Certified bond orders and charges of a 10-site piece of the triangular lattice in the Hubbard model

The sites, with one orbital each, lie on a triangular grid:

   1           2
 3   4   5   6   7
       8   9
        10

The 15 nearest-neighbour bonds are 3–4–5–6–7, 8–9–10, 1–3, 1–4, 2–6, 2–7, 4–8, 5–8, 5–9, 6–9 and 8–10. The Hamiltonian is H = −t Σ hᵢⱼ + U Σ nᵢ↑nᵢ↓, where hᵢⱼ = Σσ (c†ᵢσ cⱼσ + h.c.) hops along a bond. Here t = 1 and U = 6, so energies are in units of t.

Consider the lowest state of this finite lattice model with 10 electrons and total spin S = Sᶻ = 0, or the equal mixture if there are several. We bound its expectation values of 12 local operators X, such as h₁₃, n₅, n₁↑n₁↓ and S₁·S₃. A bond's order is ⟨hᵢⱼ⟩/2.

Bounds are rounded outwards (lower ones down, upper ones up, after a tiny safety margin that can shift even round values). Ratios and percentages come from the printed numbers.

The one-electron levels are −3.420, −2.115, −1.636, −0.262, 0.254, 1 (twice), 1.496, 1.822 and 1.861, so 10 free electrons close a shell below a gap of 0.746. A Lanczos vector of spin 0 over 63,504 determinants shows that the lowest singlet has ⟨H⟩ ≤ −4.9092, against −3.4442 for the best determinant found, a correlation energy of 1.4650. So that singlet's ⟨X⟩ lies between the least and greatest values over all moments that obey its ceiling on ⟨H⟩, make ⟨A†B⟩ a positive semidefinite matrix, and have ⟨A†Z⟩ = 0 for Z = Σnᵢ − 10 and the total Sᶻ and S⁺. They are also invariant under spin rotations and the eight permutations of the sites that preserve H. A and B run over 1, cᵢσ, nᵢ, nᵢ↑nᵢ↓, cᵢ↑cᵢ↓ and the spins Sᵢ and the families below, together with adjoints, spin-rotated images and i ↔ j.

level | added | moments | ⟨H⟩ ≥ | room under the ceiling | room/correlation energy | seconds for all X
1 | nᵢ↓cᵢ↑ on the 10 sites | 172 | −6.9219 | 2.0127 | 137% | 1.9
2 | Sᶻᵢcⱼ↑ + S⁻ᵢcⱼ↓ on the 15 bonds; Sᶻᵢcₖ↑ + S⁻ᵢcₖ↓ on the 14 pairs i, k two bonds apart | 813 | −5.2823 | 0.3731 | 25% | 19
3 | nᵢcⱼ↑ on the 15 bonds; c†c and cc on all 45 pairs (the D, Q and G conditions); Sᵢ×Sⱼ on the 15 bonds | 1901 | −5.2347 | 0.3255 | 22% | 170
4 | stationarity conditions, ⟨[H, A†B]⟩ = 0, true of any eigenstate, for A and B of the form cᵢ↑ or nᵢ↓cᵢ↑ | 1914 | −5.2151 | 0.3059 | 21% | 130

Each end of each interval on ⟨X⟩ has its own verified certificate.

X | free electrons | level 1 | level 2 | level 3 | level 4 | symmetry-averaged trial state
h₁₃ | 1.750 | [−0.44, 1.84] | [0.27, 1.52] | [0.327, 1.482] | [0.415, 1.149] | 1.104
h₁₄ | 0.697 | [−0.10, 1.31] | [0.14, 0.85] | [0.161, 0.807] | [0.270, 0.716] | 0.338
h₄₅ | 0.940 | [−0.53, 1.39] | [0.21, 1.17] | [0.272, 1.134] | [0.338, 1.005] | 0.829
h₄₈ | 1.174 | [−0.53, 1.63] | [0.21, 1.25] | [0.274, 1.215] | [0.338, 1.077] | 0.844
h₈₉ | 0.204 | [−1.06, 1.85] | [−0.17, 1.16] | [−0.129, 1.070] | [−0.018, 0.919] | 0.282
h₁₃ − h₈₉ | 1.546 | [−1.62, 2.30] | [−0.50, 1.39] | [−0.403, 1.341] | [−0.223, 1.069] | 0.822
n₁ | 0.875 | [0.81, 1.20] | [0.912, 1.069] | [0.921, 1.058] | [0.948, 1.032] | 0.977
n₅ | 1.067 | [0.38, 1.55] | [0.75, 1.26] | [0.782, 1.238] | [0.898, 1.116] | 1.024
n₁↑n₁↓ | 0.191 | [0.00, 0.22] | [0.012, 0.116] | [0.014, 0.108] | [0.035, 0.086] | 0.045
n₅↑n₅↓ | 0.285 | [−0.01, 0.56] | [0.00, 0.29] | [0.008, 0.271] | [0.048, 0.190] | 0.104
S₁·S₃ | −0.287 | [−0.75, 0.75] | [−0.71, 0.05] | [−0.702, −0.032] | [−0.658, −0.050] | −0.642
S₈·S₉ | −0.004 | [−0.75, 0.75] | [−0.56, 0.22] | [−0.497, 0.207] | [−0.471, 0.196] | 0.078

Level 2 proves that the interaction lowers ⟨n₁↑n₁↓⟩. No level proves that ⟨h₁₃⟩ > ⟨h₈₉⟩ or that the interaction lowers ⟨S₁·S₃⟩, as in the trial state. Subtracting level 4's intervals of h₁₃ and h₈₉ would give [−0.504, 1.167], 1.29 times as wide as bounding the difference itself. Stationarity narrows the intervals by 5% for S₈·S₉ up to 52% for n₅.

A worse trial state raises the ceiling. At level 3 the interval for h₈₉ then grows like this:

ceiling raised by | room | interval | width/√room
0 | 0.3255 | [−0.129, 1.070] | 2.1
0.3 | 0.6255 | [−0.324, 1.353] | 2.1
1 | 1.3255 | [−0.701, 1.738] | 2.1
5 | 5.3255 | [−1.892, 2.001] | 1.7

From the first row to the third, the width goes as the room to the power 0.51, near the ½ expected if the least energy at fixed ⟨X⟩ is quadratic in ⟨X⟩.